A particle in a polyomino of 14 squares

· A B C ·
· · D E F
G H I J K
L M N · ·

A to N are unit squares. Bound the lowest eigenvalue λ of the continuum −∇² in the lettered region, with ψ = 0 on its walls. Where is the coarse lower bound's slack?

Bounds are rounded outwards (lower ones down, upper ones up). Gaps come from the printed bounds.

Enlarging the region lowers λ, so the enclosing 5×4 box gives λ ≥ π²(1/25 + 1/16) ≥ 1.011. Rounding it into a disc of the same area 14 also lowers it (Faber–Krahn), so λ ≥ 2.4048²π/14 ≥ 1.297. Along a wall-to-wall chord of length ℓ, the kinetic energy is at least π²/ℓ² per unit probability. Summed over the axis-parallel chords through a point, 1/ℓ² is 1/25 + 1/16 = 41/400 in I; 1/25 + 1/9 = 34/225 in J; 1/16 + 1/9 = 25/144 in B, D and N; 1/9 + 1/9 = 2/9 in C and E; 1/25 + 1/4 = 29/100 in G, H and K; 1/9 + 1/4 = 13/36 in F, L and M; and no less in A. So λ ≥ 41π²/400 ≥ 1.011.

The inscribed 2×3 rectangle BCDEIJ gives λ ≤ 13π²/36 ≤ 3.565. A better trial state mixes the normalized ground states of four rectangles, each extended by zero: u₁ on BCDEIJ (2×3, level 3.565), u₂ on DEFIJK (3×2, level 3.565), u₃ on GHILMN (3×2, level 3.565) and u₄ on BDIN (1×4, level 10.49). Where they overlap, (∫uᵢuⱼ, ∫∇uᵢ·∇uⱼ) is (0.656, 1.44) for u₁u₂; (0.0347, −0.242) for u₁u₃; (0.534, 1.65) for u₁u₄; (0.0346, −0.240) for u₂u₃; (0.303, 0.521) for u₂u₄; (0.214, 0.369) for u₃u₄. These are rounded to the safe side, and ψ = 10u₁ + 10u₂ + 9u₃ + u₄ has ∫ψ² ≥ 446.266 and ∫|∇ψ|² ≤ 1263.557, so λ ≤ 2.832.

Hersch's method gives each shared edge its own number p, and adds p∫ψ² over that edge to the energy on one side and −p∫ψ² on the other, which changes nothing in total. Each square then separates into intervals with these Robin coefficients at their ends (∞ at walls), and λ is at least the lowest square's level. The table gives each interval's two coefficients and its ground state, with rounded constants and coordinates measured within the square, and adds up the exact levels, each rounded down.

square | x ends: ground state | y ends: ground state | level ≥
A | (∞, −2.7): sinh(2.67x) | (∞, ∞): sin(πy) | −7.153 + 9.869 = 2.716
B | (2.7, −0.4): sin(0.822x + 0.30) | (−0.4, ∞): sin(1.26(1−y)) | 0.676 + 1.598 = 2.274
C | (0.4, ∞): sin(1.79(1−x)) | (−1.3, ∞): sinh(0.978(1−y)) | 3.206 − 0.956 = 2.250
D | (∞, −0.1): sin(1.50x) | (−0.3, 0.4): sinh(0.139(1−y) + 0.36) | 2.263 − 0.020 = 2.243
E | (0.1, 1.3): cos(1.01x − 0.099) | (0.2, 1.3): cos(1.07y − 0.19) | 1.018 + 1.140 = 2.158
F | (−1.3, ∞): sinh(0.978(1−x)) | (0.4, ∞): sin(1.79(1−y)) | −0.956 + 3.206 = 2.250
G | (∞, −1): x | (−0.1, ∞): sin(1.50(1−y)) | 2.263
H | (1, −0.9): sinh(0.881x + 1.4) | (0.3, ∞): sin(1.74(1−y)) | −0.776 + 3.032 = 2.256
I | (0.9, 0.3): cos(1.01x − 0.73) | (1.2, 0.3): cos(1.10y − 0.83) | 1.027 + 1.203 = 2.230
J | (−0.3, 0.8): sin(0.472(1−x) + 0.53) | (∞, −0.2): sin(1.43y) | 0.222 + 2.050 = 2.272
K | (−0.8, ∞): sin(0.759(1−x)) | (∞, −0.4): sin(1.26y) | 0.576 + 1.598 = 2.174
L | (∞, −1.1): sinh(0.553x) | (∞, 0.1): sin(1.63y) | −0.307 + 2.663 = 2.356
M | (1.1, −0.2): sin(0.720x + 0.58) | (∞, −0.3): sin(1.35y) | 0.518 + 1.829 = 2.347
N | (0.2, ∞): sin(1.69(1−x)) | (∞, −1.2): sinh(0.790y) | 2.851 − 0.625 = 2.226

Hence λ ≥ 2.158, set by E. Subdividing tightens this. Each row below uses the optimal p on its grid for the lower bound, and Rayleigh–Ritz with piecewise biquadratic functions for the upper one. Graded parts grow as 1:3:5:… from both ends.

parts per side | numbers p | functions | lower | upper | gap/upper | time
1 | 18 | 37 | 2.230 | 2.535 | 12% | 9 ms
2 equal | 92 | 185 | 2.357 | 2.508 | 6.0% | 20 ms
4 equal | 408 | 817 | 2.429 | 2.497 | 2.7% | 30 ms
8 equal | 1712 | 3425 | 2.463 | 2.492 | 1.2% | 0.1 s
8 graded | 1712 | 3425 | 2.473 | 2.490 | 0.68% | 0.1 s
16 graded | 7008 | 14017 | 2.4845 | 2.4892 | 0.19% | 0.8 s

The certificate's 2.158 closes 72% of the gap between Faber–Krahn's 1.297 and the upper bound 2.4892.

With undivided squares, the best p makes all 14 levels equal, and their Lagrange multipliers act as probabilities. On the best trial state the 14 inequalities have a total slack of 2.4892 − 2.230 ≈ 0.26. The shares, uncertified, are:

square | multiplier | trial probability | slack
E | 25.8% | 28.6% | 18.2%
D | 14.9% | 16.4% | 4.8%
J | 13.6% | 15.5% | 4.0%
I | 18.4% | 15.0% | 52.9%
C | 4.0% | 4.4% | 3.2%
F | 3.7% | 4.1% | 3.0%
B | 3.9% | 4.1% | 4.8%
H | 5.0% | 3.4% | 4.4%
K | 2.7% | 3.2% | 0.3%
M | 3.8% | 2.4% | 0.2%
N | 3.0% | 2.0% | 3.6%
G | 0.5% | 0.4% | <0.1%
L | 0.6% | 0.4% | <0.1%
A | 0.1% | 0.1% | 0.6%